A one-dimensional cluster A₅B with contact forces

The real line holds five bosons A of mass 1 and a fixed centre B. H = Σpᵢ²/2mᵢ + Σgᵢⱼδ(xᵢ − xⱼ) over 15 pairs (ħ = 1), where g(AA) = −2 and g(AB) = −1. Is A₅B stable, and where is the bottom E of its spectrum?

Decimal bounds, including those on the margin of stability, are rounded outwards (lower ones down, upper ones up). Percentages come from the printed bounds.

A pair of reduced mass μ has the cusp exp(−κ|x|), with κ = −μg: κ(AA) = 2 × 1/2 = 1 and κ(AB) = 1 × 1 = 1. So A₂ is bound at −½ × 1 × 2 = −1 and AB is bound at −½ × 1 × 1 = −1/2.

Share each particle's kinetic energy equally among its attractive pairs (five for A), which then have reduced masses μ(AA) = 5/2 and μ(AB) = 5. That gives E ≥ −Σμg²/2 = −125/2 = −62.5000.

Barta: E is at least the least Hψ/ψ of any positive ψ. The product ψ of the 15 cusps cancels every δ, and decays in each gap at the rate a = Σκ of the pairs spanning it. With vᵢ = −∂ᵢ ln ψ/mᵢ, the three orderings up to reflection have
ordering | a | v | Hψ/ψ = −Σ½mv² | probability
AAAAAB | 5, 8, 9, 8, 5 | −5, −3, −1, 1, 3, 0 | −25/2 − 9/2 − 1/2 − 1/2 − 9/2 = −45/2 | 1/3
AAAABA | 5, 8, 9, 8, 5 | −5, −3, −1, 1, 0, 5 | −25/2 − 9/2 − 1/2 − 1/2 − 25/2 = −61/2 | 1/3
AAABAA | 5, 8, 9, 8, 5 | −5, −3, −1, 0, 3, 5 | −25/2 − 9/2 − 1/2 − 9/2 − 25/2 = −69/2 | 1/3
The least value, in AAABAA, proves E ≥ −69/2 = −34.5000. The probabilities go as 1/Πa, and averaging gives E ≤ −175/6 ≤ −29.1666.

The v need not be a gradient. Squaring ∂ᵢ + mᵢvᵢ proves E ≥ −max Σ½mv² whenever the separation speeds of two neighbours, before and after their exchange, add up to at least −2g: 4 for AA and 2 for AB. The centre B keeps v = 0. The optimum rounds to this, with v reversed and negated in mirror images.
ordering | v | Σ½mv²
AAAAAB | −6.06, −4.06, −2.06, −0.06, 1.94, 0 | 30.609
AAAABA | −5.53, −3.53, −1.53, 0.47, 0, 3.94 | 30.5636
AAABAA | −5, −3, −1, 0, 2.47, 4.47 | 30.5409
In AAABAA, for instance, AA has 2 × 2 = 4, AB has 1 + 1 = 2 with AABAAA and BA has 2.47 − 0.47 = 2 with AAAABA. Hence E ≥ −30.609.

For an upper bound, let the rate in a gap depend freely on the two groups that it separates: a = 4.9 for A–A₄B, 7.4 for B–A₅, 8.1 for A₂–A₃B, 9.3 for AB–A₄ and 9.5 for A₃–A₂B.
ordering | probability, rounded to sum to 1 | v | Σ½mv² | contacts Σga
AAAAAB | 0.2356 | −4.9, −3.2, −1.4, 0.2, 1.9, 0 | 19.93 | −9.8 − 16.2 − 19 − 18.6 − 7.4 = −71
AAAABA | 0.3558 | −4.9, −3.2, −1.4, 0.2, 0, 4.9 | 30.13 | −9.8 − 16.2 − 19 − 9.3 − 4.9 = −59.2
AAABAA | 0.4086 | −4.9, −3.2, −1.4, 0, 3.2, 4.9 | 35.23 | −9.8 − 16.2 − 9.5 − 8.1 − 9.8 = −53.4
The unrounded entries give E ≤ −29.8004, and sums of 3, 8 and 24 such functions, which lack in–out correlation between identical particles, give −29.8477, −29.8907 and −29.9328 (1.1 s).

Against E ≤ −29.9328, relative gaps are 109% for shared kinetic energy, 15% for Barta and 2.1% for the unrounded v, whose bound is −30.5581 (10 ms). Uncertified, the optimum's multipliers (and the trial state) give probability 0.513 (0.424) to AAABAA, 0.352 (0.359) to AAAABA and 0.135 (0.217) to AAAAAB, while ⟨δ⟩ is 2.33 (2.29) for AA and 2.90 (2.81) for AB.

The same bound on the fragments gives thresholds of −20 for B + A₅, at least −16.7884 for A + A₄B, −21/2 for AB + A₄, at least −8.8667 for A₂ + A₃B and at least −6.7778 for A₃ + A₂B. So A₅B is stable, by at least 9.9328 and at most 10.5581, against B + A₅.